Proving the ground-state spin of a seven-site piece of the triangular lattice as a hopping varies

The sites, with one orbital each, lie on a triangular grid:

 1   2   3
   4       5
     6   7

The eight nearest-neighbour bonds are 1–2–3, 6–7, 1–4, 2–4, 3–5, 4–6 and 5–7. The Hamiltonian is H = −t Σ hᵢⱼ + U Σ nᵢ↑nᵢ↓, where hᵢⱼ = Σσ (c†ᵢσ cⱼσ + h.c.) hops along a bond. Here t = −1 and U = 8, so energies are in units of |t|.

Let H(λ) be this Hamiltonian with the hopping on 3–5 multiplied by λ. E(S) is the finite model's lowest energy with four electrons and total spin S. Which spin is lowest at each point of 0.2 ≤ λ ≤ 0.6?

Lower bounds are rounded down, intervals where the spin is proved are rounded inwards, and those that contain a crossing outwards. Percentages come from the printed intervals.

Values on a grid prove nothing in between, but each E is a minimum of functions linear in λ, and so is concave. It therefore lies above the chord through any two lower bounds, between their points, and below the straight line ⟨H(λ)⟩ of any one trial state, whose slope is that state's hopping energy on the scaled bonds per unit λ. The lower bounds below come from verified Cholesky factorizations (the numbers of multiplets are 196 for S = 0 and 210 for S = 1; 0.2 s in all), and the lines from the lowest state at each point, rounded upwards.

λ | E(0) ≥ | line above E(0) | E(1) ≥ | line above E(1) | other spins ≥
0.2 | −4.6058 | −4.5308 − 0.3743λ | −4.6352 | −4.6125 − 0.1127λ | −4.3200
0.3 | −4.6511 | −4.4954 − 0.5185λ | −4.6526 | −4.5815 − 0.2367λ | −4.3725
0.35 | −4.6783 | −4.479 − 0.569λ | −4.6660 | −4.5618 − 0.2973λ | −4.4002
0.6 | −4.8431 | −4.404 − 0.7317λ | −4.7747 | −4.4399 − 0.5577λ | −4.5512

The lines above E(0) from λ = 0.35 and 0.6 meet at λ ≈ 0.461, at a height of −4.7413. The nearest rival chord, under E(1), is at −4.7143 there and clears both ends too, so S = 0 on that whole interval. Between λ = 0.3 and 0.35, the chord under E(0) minus the line −4.5815 − 0.2367λ above E(1) goes from 0.00141 to −0.013955, which gives S = 1 from 0.3 up to 0.3045. Between λ = 0.35 and 0.3, the chord under E(1) minus the line −4.479 − 0.569λ above E(0) goes from 0.01215 to −0.0029, which gives S = 0 from 0.35 down to 0.310. The points were chosen one at a time, each near the middle of a long stretch that was still open. Using every interval's chords and the lines from its two ends, they decide this much:

point added | proved | share of the range left open
0.2 and 0.6 | S = 1 on (0.2, 0.26); S = 0 on (0.422, 0.6) | 41%
0.35 | S = 1 on (0.2, 0.283); S = 0 on (0.317, 0.6) | 8.5%
0.3 | S = 1 on (0.2, 0.3045); S = 0 on (0.3066, 0.6) | 0.53%

The triplet and the singlet cross somewhere in 0.3045 ≤ λ ≤ 0.3066. At λ = 0.3 their lines' slopes are −0.2367 and −0.5185, so raising λ favours the singlet.